Closed-walk bounds for the Γ-matrix Kitaev model on the line graph of the kagome lattice, K = (1, 1, 1)

Eight-level systems, each with seven anticommuting Hermitian matrices Γ that square to 1, sit on the infinite line graph of the kagome lattice (a site on each of its bonds, with two sites joined if those bonds meet). Its 2D cell has six sites (A1 to A6), and A2(0,1) is A2 shifted by (0,1) cells. Each cell's 18 bonds form three symmetry classes:
class 1, K₁ = 1: A1–A3, A1–A5, A2–A4, A2–A6, A3–A5, A4–A6 (making triangles)
class 2, K₂ = 1: A1–A2, A1–A2(0,1), A3–A4, A3–A4(1,0), A5–A6(1,0), A5–A6(0,1) (making chains)
class 3, K₃ = 1: A1–A4, A1–A6(0,1), A2–A3, A2–A5(0,−1), A3–A6(1,0), A4–A5(−1,0) (making hexagons)
A site uses a different Γ for each of its bonds in H = Σ K ΓᵢΓⱼ. Bound the ground-state energy per site, e, without assuming a flux sector.

Bounds are rounded outwards (lower ones down, upper ones up). Gaps come from the printed bounds.

Kitaev's mapping turns H into free Majorana fermions with conserved bond signs uᵢⱼ = −uⱼᵢ = ±1. For the best signs, e = −⟨|ε|⟩/2, averaged over the eigenvalues ε of Mᵢⱼ = iKuᵢⱼ. Row sums show |ε| ≤ 6. The moments μₙ = ⟨εⁿ⟩ count closed walks, and odd loops cancel against their reverses. Let w₁, w₂, w₃, w₄ be the mean product of iu around these loops, from −1 (π flux) to 1:
w₁: A1–A2–A3–A5, twelve squares a cell
w₂: A1–A2–A4–A3, three squares a cell
w₃: A1–A2–A3–A4, three squares a cell
w₄: A1–A3–A2–A4, three squares a cell
With ΣK² = 6 at A1,
  μ₂ = 6
  μ₄ = 66 + 16w₁ + 4w₂ + 4w₃ + 4w₄
  μ₆ = 862 + 456w₁ + 108w₂ + 108w₃ + 108w₄ + 142v
where −1 ≤ v ≤ 1 averages the 71 further loops a cell that 6 steps can trace.

Cauchy–Schwarz gives e ≥ −√μ₂/2 ≥ −1.2248. An even polynomial that touches t = |ε| from above at 2 and 3 uses more:
  1116 + 583t² − 32t⁴ + t⁶ − 1500t = (t − 2)²(t − 3)²(31 + 10t + t²) ≥ 0.
Averaging gives 1500⟨|ε|⟩ ≤ 3364 − 56w₁ − 20w₂ − 20w₃ − 20w₄ + 142v, which is at most 3622, at w₁ = −1, w₂ = −1, w₃ = −1, w₄ = −1 and v = 1. So e ≥ −1811/1500 > −1.2074.

For a trial sector, take u = 1 along each bond as listed, but −1 on A1–A3, A3–A5 and A2–A5(0,−1), repeated in every cell. Then w₁ = −1/3, w₂ = −1/3, w₃ = −1/3 and w₄ = −1, and this sector has μ₄ = 54 and μ₆ = 568. Hölder's inequality gives e ≤ −√(μ₂³/μ₄)/2 ≤ −1.0000, and polynomials under |ε| of degree 8 and 60 give −1.0917 and −1.1310. An uncertified band sum is −1.1312.

Any even polynomial above |ε| on [0, 6] bounds e from below once every loop is given its worst flux. A linear program picks one of each degree, and Sturm's theorem checks it. The last two columns describe the uncertified optimum, and like the gap they use the loop relations.
degree | loop types | e ≥ | with loop relations | relative gap to −1.1310 | touches at t | w₁, w₂, w₃, w₄
2 | 0 | −1.2248 | −1.2248 | 8.3% | 2.4 | –
4 | 4 | −1.2219 | −1.1980 | 5.9% | 2.3, 6.0 | −1, −1, 1, 1
6 | 13 | −1.2041 | −1.1559 | 2.2% | 1.8, 3.5 | −0.5, 0, 0, −1
8 | 78 | −1.2041 | −1.1551 | 2.1% | 1.7, 3.5, 6.0 | −0.5, −0.5, 0, −0.5
Two loops of type 1 merge into one of type 3, whose sign is their product. That relation requires −2w₁ − w₃ ≤ 1. Without the relations, the optimum at degree 4 has w₁ = −1 and w₃ = −1, which makes the left side 3.

The best lower bound is the table's entry for degree 8 with loop relations, from a separate polynomial that isn't printed. So −1.1551 ≤ e ≤ −1.1310. At degree 8 with the loop relations, w₁ ≥ 0.08 would force e ≥ −1.1308, so over 46% of those squares have π flux. The 0.0241 between the bounds is too wide for this energy argument to fix the sign of w₁, w₂ or w₃. Only w₁, w₂ and w₃ were tested in this way.